Bazley's bounds for two particles in a two-dimensional trap, with inverse-quartic repulsion

Two particles in ℝ² have H = ½(p₁² + p₂² + r₁² + r₂²) + V in oscillator units, with V = 100/r⁴ at distance r. E is the lowest level with relative angular momentum 4 (as for bosons) and an unexcited centre of mass.

Bounds are rounded outwards (lower ones down, upper ones up). Gaps come from the printed numbers.

Write the state as f(r) times the free r⁴ exp(−r²/4). On f, H = 6 + K + V, and means ⟨…⟩ have the weight r⁹ exp(−r²/2). Here Krᵏ = k rᵏ − k(k + 8) rᵏ⁻², so Kr² = −20 + 2r². ⟨Krᵏ⟩ = 0 gives ⟨r⁻⁴⟩ = 1/48, ⟨r⁻²⟩ = 1/8, ⟨r²⟩ = 10, ⟨r⁴⟩ = 120, ⟨r⁶⟩ = 1680 and ⟨r⁸⟩ = 26880.

K has eigenfunctions f₀ = 1 and f₁ = 1 − (1/10)r², at 0 and 2, and ⟨f₁²⟩ = ⟨1 − (1/5)r² + (1/100)r⁴⟩ = 1 − 2 + 6/5 = 1/5. If P projects on the first n, Schwarz's inequality gives Bazley's V ≥ P(PV⁻¹P)⁻¹P. K plus this smaller operator is an n × n matrix with all other levels untouched, so its levels are lower bounds. V⁻¹ = r⁴/100 needs
⟨f₀|r⁴|f₀⟩ = ⟨r⁴⟩ = 120
⟨f₀|r⁴|f₁⟩ = ⟨r⁴ − (1/10)r⁶⟩ = 120 − 168 = −48
⟨f₁|r⁴|f₁⟩ = ⟨r⁴ − (1/5)r⁶ + (1/100)r⁸⟩ = 120 − 336 + 1344/5 = 264/5.
Normalized, V⁻¹ ≈ [[1.200, −1.073], [−1.073, 2.640]], which is inverted before rounding.
n = 1 gives the level 100/120 ≈ 0.833 < 2, so E − 6 ≥ 0.833.
For n = 2, inverting and adding K gives [[1.3095, 0.5324], [0.5324, 2.5952]], with lowest eigenvalue 1.95235 − √(0.64285² + 0.5324²) ≈ 1.118 < 4, so E − 6 ≥ 1.117.

From above, ⟨1/r⁴ − (1/10)/r²⟩ = 1/48 − 1/80 = 1/120 and ⟨1/r⁴ − (1/5)/r² + 1/100⟩ = 1/48 − 1/40 + 1/100 = 7/1200 give the Ritz matrix [[2.083, 1.863], [1.863, 4.917]], with lowest eigenvalue 3.5 − √(1.417² + 1.863²) ≈ 1.159. Here are the bounds on E − 6, with gaps relative to V's shift of this level, about 1.15.
n | lower | upper | gap
1 | 0.833 | 2.084 | 109%
2 | 1.117 | 1.160 | 3.7%
4 | 1.1515 | 1.1530 | 0.13%
8 | 1.15184 | 1.15226 | 0.037%
16 | 1.1521021 | 1.1521106 | 0.00074%
32 | 1.15210983 | 1.15210998 | 1.3×10⁻⁵%
Inner projections and Rayleigh–Ritz on 16 powers of r, odd ones included (0.098 s), give 1.152109908 ≤ E − 6 ≤ 1.152109925. Altogether 7.152109908 ≤ E ≤ 7.152109925.